Barta's bound for the Heisenberg model on an 11-site fragment of the body-centred cubic lattice

For 11 spins 1/2, H = Σ Sᵢ·Sⱼ over 19 bonds: 1–2, 1–3, 1–4, 2–5, 2–6, 3–5, 3–6, 3–7, 4–6, 4–7, 4–8, 5–9, 6–9, 6–10, 7–9, 7–10, 8–10, 9–11, 10–11. Bound the lowest energy E with total Sᶻ = 1/2, and the step from E to the lowest energy with Sᶻ = 3/2.

Bounds are rounded outwards (lower ones down, upper ones up) unless marked “about”. Errors and the step's range come from the printed bounds.

Rotating the sublattice {2,3,4,9,10} by π about z (Marshall) makes every exchange element −1/2, so E ≥ min Hψ/ψ for any ψ > 0 on the 462 configurations with 5 spins down. By Lieb–Mattis the ground state has spin (6 − 5)/2 = 1/2, so E is its energy. If a counts antiparallel bonds, ψ = 1 has Hψ/ψ = 4.75 − a. As a is at most 19 and averages 19×2×5×6/(11×10) = 114/11, −14.25 ≤ E ≤ −5.613.

Take ψ = tᵃ with t = 1.25. Exchanging an antiparallel bond's spins adds −½t^(the change in a) to the diagonal energy. The worst configuration at each a:
a | configurations | down spins of the worst | Hψ/ψ
19 | 1 | {2,3,4,9,10} | −4.75 − ½(6t⁻⁴ + 4t⁻⁵ + 5t⁻⁶ + 4t⁻⁷) ≥ −7.709
17 | 2 | {1,5,6,7,8} | −3.75 − ½(t⁻² + t⁻³ + 5t⁻⁴ + 5t⁻⁵ + 3t⁻⁶ + 2t⁻⁷) ≥ −6.773
16 | 2 | {1,6,7,8,11} | −3.25 − ½(2t⁻² + t⁻³ + 6t⁻⁴ + 3t⁻⁵ + 2t⁻⁶ + 2t⁻⁷) ≥ −6.339
15 | 8 | {1,5,6,7,10} | −2.75 − ½(2t² + 2t⁻² + 4t⁻³ + 4t⁻⁴ + 3t⁻⁵) ≥ −7.288
14 | 11 | {1,4,5,9,10} | −2.25 − ½(2t + 2 + 2t⁻¹ + 4t⁻² + t⁻³ + 3t⁻⁴) ≥ −7.451
13 | 29 | {2,3,7,8,9} | −1.75 − ½(2t² + 3 + 3t⁻¹ + 2t⁻² + 2t⁻³ + t⁻⁴) ≥ −7.370
12 | 64 | {2,4,6,9,10} | −1.25 − ½(t⁷ + 2 + 2t⁻¹ + 7t⁻²) ≥ −7.675
11 | 70 | {2,4,5,6,10} | −0.75 − ½(2t³ + t² + 2t + 3 + t⁻¹ + 2t⁻²) ≥ −7.275
10 | 124 | {2,4,6,7,9} | −0.25 − ½(2t³ + 4t² + 2t + 2) ≥ −7.579
9 | 93 | {3,5,7,8,9} | 0.25 − ½(t⁴ + 3t³ + 3t² + 2) ≥ −7.245
8 | 34 | {1,2,8,10,11} | 0.75 − ½(2t⁴ + 2t³ + 3t² + t) ≥ −6.614
7 | 21 | {1,3,4,7,8} | 1.25 − ½(t⁵ + 2t⁴ + 2t³ + 2t²) ≥ −6.233
6 | 3 | {4,7,8,10,11} | 1.75 − ½(t⁵ + t⁴ + 2t³ + 2t²) ≥ −4.513
So E ≥ −7.709. Raising t worsens the row a = 12, and lowering it a = 19. Numerically, those values of a hold 16% and 24% of the true state's weight.

For comparison, H is the sum of the stars of 3 and 4 bonds around {2,3,4,9,10}, with the minima −(3 + 2)/4 and −(4 + 2)/4, so E ≥ −1.25 − 4×1.5 = −7.25.

The eigenvector certifies −6.91555 ≤ E ≤ −6.91554. Barta's and Rayleigh's bounds, each optimized, with parameters counted after symmetry and errors relative to that upper end:
  tᵃ (1 parameter): −7.690 (11%) and −6.710 (3.0%)
  a factor per bond and site (19 parameters): −7.305 (5.6%) and −6.839 (1.1%)
  + pairs at distance 2 (33 parameters, 0.2 s): −7.155 (3.5%) and −6.876 (0.57%)
  + all pairs (33 parameters, 0.1 s): −7.155 (3.5%) and −6.876 (0.57%)
Rayleigh's best t is about 1.297, and at its unrounded value Barta's bound is about −8.2.

With 4 spins down, such functions give [−6.192, −5.942]. So by them alone the step lies between −6.192 + 6.876 = 0.684 and −5.942 + 7.155 = 1.213. That sector's eigenvector certifies [−5.95560, −5.95559], and the two eigenvectors narrow the difference to [0.95994, 0.95996].